Relaxation rate of a facilitated spin chain

In equilibrium the sites of an infinite chain independently hold 0 or 1, with probabilities 1/9 and 8/9. Site i is redrawn at rate 1 if all of {i + 1, i + 2} are 1, and is frozen otherwise. Bound the generator's gap Δ.

All bounds are rounded outwards (lower ones down, upper ones up). The percentage width comes from the printed bounds.

Minus the generator is H = Σhᵢ, where hᵢ = g(1 − average over site i), and the rate g depends on the context, which is written with a dot for that site. A site with 11 on its right is always mobile, so that string can spread to free any site, and only constants are invariant.

On 2 free sites (in parentheses) between fixed ones, the nonzero blocks of H are
(00,01,10,11)11: [[8,−8,0,0], [−1,9,0,−8], [0,0,8,−8], [0,−1,−1,2]]/9, eigenvalues 0, 2/3, 1, 4/3
(01,11)10: [[8,−8], [−1,1]]/9, eigenvalues 0, 1

On 3 free sites, the nonzero blocks of H are
(000,001,010,011,100,101,110,111)11: [[8,−8,0,0,0,0,0,0], [−1,9,0,−8,0,0,0,0], [0,0,8,−8,0,0,0,0], [0,−1,−1,10,0,0,0,−8], [0,0,0,0,8,−8,0,0], [0,0,0,0,−1,9,0,−8], [0,0,0,0,0,0,8,−8], [0,0,0,−1,0,−1,−1,3]]/9, characteristic polynomial x(3x − 2)(x − 1)(3x − 4)(27x² − 45x + 16)(27x² − 63x + 32), eigenvalues 0, (15 − √33)/18, 2/3, (21 − √57)/18, 1, …
(001,011,101,111)10: [[8,−8,0,0], [−1,9,0,−8], [0,0,8,−8], [0,−1,−1,2]]/9, eigenvalues 0, 2/3, 1, 4/3
(011,111)00 (and 1 more with this spectrum): [[8,−8], [−1,1]]/9, eigenvalues 0, 1

A short certificate, checked exactly, is M = 0.22{h₁,h₂} + 0.78{h₂,h₃} + {h₁,h₃} + 0.3h₁ + 0.18h₂ + 0.38h₃ ≥ 0, with h² = h. The anticommutators have total weight 1 at each distance up to 2, as in H², and farther terms commute and have products ≥ 0. So the translates of M add up to at most H² − 0.14H, and Δ ≥ 0.14.

Upper bounds. A test function Σₓe^(ikx)uₓ gives Δ ≤ f/S, its Dirichlet form over its variance, per site. Below, [w] is 1 where the string w occurs and 0 elsewhere. For u = [000000] at k = 0, f sums probability × rate × |change|² over one direction of each move that contributes: 00000(1→0)11 0.0000119 × 1/9 × 1. S is the Fourier sum of the covariances at all distances, and both come from unrounded values. The best few distinct bounds from each length of string, with k the best multiple of π/2 or π/3 for each u:
u | mean | covariance at distance 0, 1, … | k | S | f | Δ ≤
[0] | 1/9 | 8/81 | 0 | 8/81 | 512/6561 | 64/81
[00] | 1/81 | 80/6561, 8/6561 | 0 | 32/2187 | 512/59049 | 16/27
[10] | 8/81 | 584/6561, −64/6561 | π | 712/6561 | 4096/59049 | 512/801
[000] | 1/729 | 0.00137, 80/531441, 8/531441 | 0 | 904/531441 | 512/531441 | 64/113
[010] | 8/729 | 0.0109, −64/531441, 0.000963 | π | 6920/531441 | 4096/531441 | 512/865
[0000] | 1/6561 | 0.000152, 0.0000169, 1.86×10⁻⁶, 1.86×10⁻⁷ | 0 | 8192/43046721 | 512/4782969 | 9/16
[00000] | 1/59049 | 0.0000169, 1.88×10⁻⁶, 2.09×10⁻⁷, 2.29×10⁻⁸, … | 0 | 0.0000212 | 0.0000119 | 0.562
[000000] | 1/531441 | 1.88×10⁻⁶, 2.09×10⁻⁷, 2.32×10⁻⁸, 2.58×10⁻⁹, … | 0 | 2.35×10⁻⁶ | 1.32×10⁻⁶ | 0.562
Optimizing u on 2, 3, 7, 9 sites (2, 4, 64, 256 parameters, 0.2 s) gives Δ ≤ 0.556, 0.460, 0.328, 0.306.

Lower bounds. Let εₘ be the least nonzero level of m consecutive terms with the worst fixed boundary. Terms more than 2 apart commute, so their products are ≥ 0, and ‖h‖ ≤ 1. Squaring the block and adding its translates, as Knabe did, then gives Δ ≥ (mεₘ − 2²)/(m − 2), which no length below makes positive. More flexibly, a semidefinite program makes Σᵢⱼhᵢhⱼ/(m − |i − j|) − γΣhᵢ/m + Y⊗1 − 1⊗Y ≥ 0 on the block, where Y acts on the excited states of m − 1 terms, within each class of strings that they connect. Over all translates Y cancels and only distant products are missing, so H² ≥ γH and Δ ≥ γ.
m | largest matrix | εₘ ≥ | that boundary | unknowns in Y | γ | seconds
3 | 8 | 0.5141 | …11 | 7 | 0.152 | 0.01
4 | 16 | 0.4330 | …11 | 36 | 0.218 | 0.03
5 | 32 | 0.3869 | …11 | 163 | 0.245 | 0.06
6 | 64 | 0.3572 | …11 | 695 | 0.250 | 0.3
7 | 128 | 0.3368 | …11 | 2874 | 0.253 | 6
8 | 256 | 0.3221 | …11 | – | not run | 0.04
9 | 512 | 0.3111 | …11 | – | not run | 0.2

What mattered at m = 6. Each version of that inequality is limited by a worst block state (uncertified), whose products at distance 0, 1, … add up to about the best γ, in units of its energy. With Y = 0 it has 14, 20, 23, 23, 12, 8% of its energy on successive terms, whereas Y forces equal shares.
version | products by distance | γ
Y = 0 | 1.000, −0.374, −0.496, 0.014, 0.004, 0.0002 | 0.148
no products beyond distance 2 | 1.000, −0.330, −0.481 | 0.188
full | 1.000, −0.341, −0.430, 0.015, 0.006, 0.001 | 0.250

So 0.253 ≤ Δ ≤ 0.306, a width of 17% of the upper bound.